Saturation field of competing exchange on a bond-depleted kagome lattice, J = (−1, 0.6)

Spins 1/2 sit on an infinite kagome lattice with 1/3 of its bonds removed. Its 2D cell has nine sites (A1 to A6, B1 to B3), and A5(−1,1) is A5 shifted by (−1,1) cells. Each cell's twelve bonds form two symmetry classes:
class 1, J₁ = −1: A1–B1, A2–B2, A3–B1, A4–B3, A5–B3, A6–B2 (making three-site paths)
class 2, J₂ = 0.6: A1–A2, A1–A5(−1,1), A2–A4(0,1), A3–A4, A3–A6(−1,0), A5–A6 (making hexagons)
H = Σ J Sᵢ·Sⱼ − h Σ Sᶻᵢ counts each bond once, with ħ = 1. Bound h*, the least h at which the fully polarized state is a ground state.

Bounds are rounded outwards (lower ones down, upper ones up), and a tiny safety margin can shift even round values. Gaps come from the printed bounds.

Let p₁, p₂ average the singlet projector Π = 1/4 − S·S by class, and n average ν = 1/2 − Sᶻ. A cell's energy exceeds the polarized state's by 6p₁ − 3.6 p₂ + 9hn. Since 0 ≤ Πᵢⱼ ≤ νᵢ + νⱼ, and the antiferromagnetic couplings sum to 1.2 at A1 and 0 at B1, h* ≤ 1.2.

Give a magnon, or one flipped spin, the amplitudes u = 4, −4, 4, −3, 3, −4, 2, −2, 0 on A1, A2, A3, A4, A5, A6, B1, B2, B3, changing sign with each step along the second axis. A bond's Π is then (Δu)²/2, and by class Σ(Δu)² is 4 × 2² + 2 × 3² = 34 and 4 × 7² + 2 × 8² = 324. So h* ≥ (−34 + 0.6 × 324)/(2 × 90) = 401/450 > 0.891.

This optimized state lies below the polarized one for h under its entry, by interval arithmetic.
state | h* ≥
one magnon, with Bloch phases (120°, −120°) per cell | 0.906
A search for compact bound states of two, three or four magnons found none that beats one magnon.

Spread the coefficients of 6p₁ − 3.6 p₂ + 9hn over a cluster to make an operator W, perhaps with added terms whose weights cancel over equivalent places. If W ≥ 0, then summing its symmetry copies shows that no state lies below the polarized one, so h* ≤ h. Here are three of 36 clusters tried with tuned weights, each the best trade-off of bound and simplicity in its size range:
I, B1 with its two neighbours and two further sites: B1, A1, A3, A4, A5(−1,1)
II, B1 with its two neighbours and four further sites: B1, A1, A3, A4, A5(−1,1), A2, A6(−1,0)
III, a 9-site ring: A1, A2, B2, A6, A5, B3, A4, A3, B1
The table has the best h at which a search by Newton's method certified each, to 0.001, with the number of free weights in brackets.
cluster | sites | equal weights | tuned weights | added pair terms | added three-site terms | gap relative to 0.906 | seconds
I | 5 | 1.001 | 0.956 (1) | none free | none free | 5.5% | 0.8
II | 7 | 0.960 | 0.956 (3) | 0.956 (5) | none free | 5.5% | 2
III | 9 | 0.907 | 0.907 (2) | 0.907 (4) | 0.907 (5) | 0.11% | 0.7

At h = 0.91, number the sites of III from 1 to 9 and share out these weights evenly:
Π, class 1, total 6: 3 over 1–9, 3–4, 6–7; 3 over 2–3, 5–6, 8–9
Π, class 2, total −3.6: −3.6 over 1–2, 4–5, 7–8
ν, A sites, total 5.46: 2.76 over 1, 4, 7; 2.7 over 2, 5, 8
ν, B sites, total 2.73: 2.73 over 3, 6, 9
With 1 to 6 flipped spins, W's lowest levels are 0.0036, 0.043, 0.092, 0.85, 1.8, 2.8, and no other sector of flipped spins goes below the least of them. Interval Cholesky factorization proves W ≥ 0.0036 outside the polarized state, where it vanishes, so h* ≤ 0.91. The table's 0.907 comes from a separate certificate at that h, with equal weights.

The best upper bound is the table's entry for III with equal weights, whose certificate isn't printed. So 0.906 ≤ h* ≤ 0.907. The two sides are only 0.001 apart.